Inner projections for two electrons on a sphere around a magnetic monopole, with screened Coulomb repulsion

Two electrons on a sphere that is pierced evenly by four flux quanta have H = ½(π₁² + π₂²) + V, with V = 30/(r + r³) along the chord r, for unit radius. The π are kinetic momenta, every Landau level is kept, and there is no Zeeman term. E is the lowest level with total angular momentum 0, whose states are spatially symmetric.

Bounds are rounded outwards (lower ones down, upper ones up). Gaps come from the printed numbers.

Write the state as f(r) times the free state in the lowest Landau level. On f, H = 2 + K + V, and means ⟨…⟩ have the weight r⁹ on [0, 2]. Here Krᵏ = ¼k(k + 10) rᵏ − k(k + 8) rᵏ⁻², so Kr = −9/r + (11/4)r and Kr² = −20 + 6r². Its levels are 0, 6, 14, … ⟨Krᵏ⟩ = 0 and ⟨r⟩ = 20/11 give ⟨r⁻¹⟩ = 5/9, ⟨r²⟩ = 10/3, ⟨r³⟩ = 80/13, ⟨r⁴⟩ = 80/7, ⟨r⁵⟩ = 64/3, ⟨r⁶⟩ = 40 and ⟨r⁷⟩ = 1280/17.

Schwarz's inequality gives V ≥ |g⟩⟨g|/⟨g²/V⟩ for any g. Choosing g = (K − ε)f makes this weaker repulsion solvable: it lifts as many of K's levels above ε as the quadratic form G = ⟨fg⟩ + ⟨g²/V⟩ has negative directions. Try f = 1 + (10/3)r, with Kf = −30/r + (55/6)r and 1/V = (r + r³)/30:
⟨f²⟩ = ⟨1 + (20/3)r + (100/9)r²⟩ = 1 + 400/33 + 1000/27 = 14897/297
⟨f Kf⟩ = ⟨−30/r − 100 + (55/6)r + (275/9)r²⟩ = −50/3 − 100 + 50/3 + 2750/27 = 50/27
⟨(r + r³)f²⟩ = ⟨r + (20/3)r² + (109/9)r³ + (20/3)r⁴ + (100/9)r⁵⟩ = 20/11 + 200/9 + 8720/117 + 1600/21 + 6400/27 = 11129660/27027
⟨(r + r³)f Kf⟩ = ⟨−30 − 100r − (125/6)r² − (625/9)r³ + (55/6)r⁴ + (275/9)r⁵⟩ = 1297315/27027
⟨(r + r³)(Kf)²⟩ = ⟨900/r + 350r − (16775/36)r³ + (3025/36)r⁵⟩ = 500 + 7000/11 − 335500/117 + 48400/27 = 237200/3861.
So G ≈ 3.8997 − 53.358ε + 13.727ε², negative from 0.075 to 3.813. Hence E − 2 ≥ 3.812.

At ε = 3.826, one level must be lifted:
f = 1 − 2.8r − 1.6r²
g = 25.2/r + 28.174 + 3.0128r − 3.4784r²
⟨fg⟩ ≈ ⟨25.2/r − 42.386 − 116.1944r − 56.99264r² + 4.91904r³ + 5.56544r⁴⟩ ≈ −335.748
⟨g²/V⟩ ≈ ⟨21.168/r + 47.33232 + 52.68865r + 47.14745r² + 25.28985r³ − 0.8835184r⁴ − 5.827488r⁵ − 0.6986482r⁶ + 0.4033089r⁷⟩ ≈ 335.682.
G ≈ −0.066 < 0, so E − 2 ≥ 3.826. Bazley's projection on 1, 2, 4 and 8 of K's eigenfunctions gives 3.763, 3.82637, 3.826752371 and 3.826752387.

Building f from the first n of 1, r, r², …, with Rayleigh–Ritz in the same, encloses E − 2. Gaps are relative to V's shift of this level, about 3.83.
n | lower | upper | gap | time
2 | 3.8253 | 3.8279 | 0.068% | 40 ms
3 | 3.826731 | 3.826762 | 0.00081% | 10 ms
4 | 3.82675226 | 3.82675242 | 4.2×10⁻⁶% | 10 ms
6 | 3.8267523859 | 3.8267523894 | 9.1×10⁻⁸% | 40 ms
So, with Bazley's lower bound, 5.826752387 ≤ E ≤ 5.8267523894.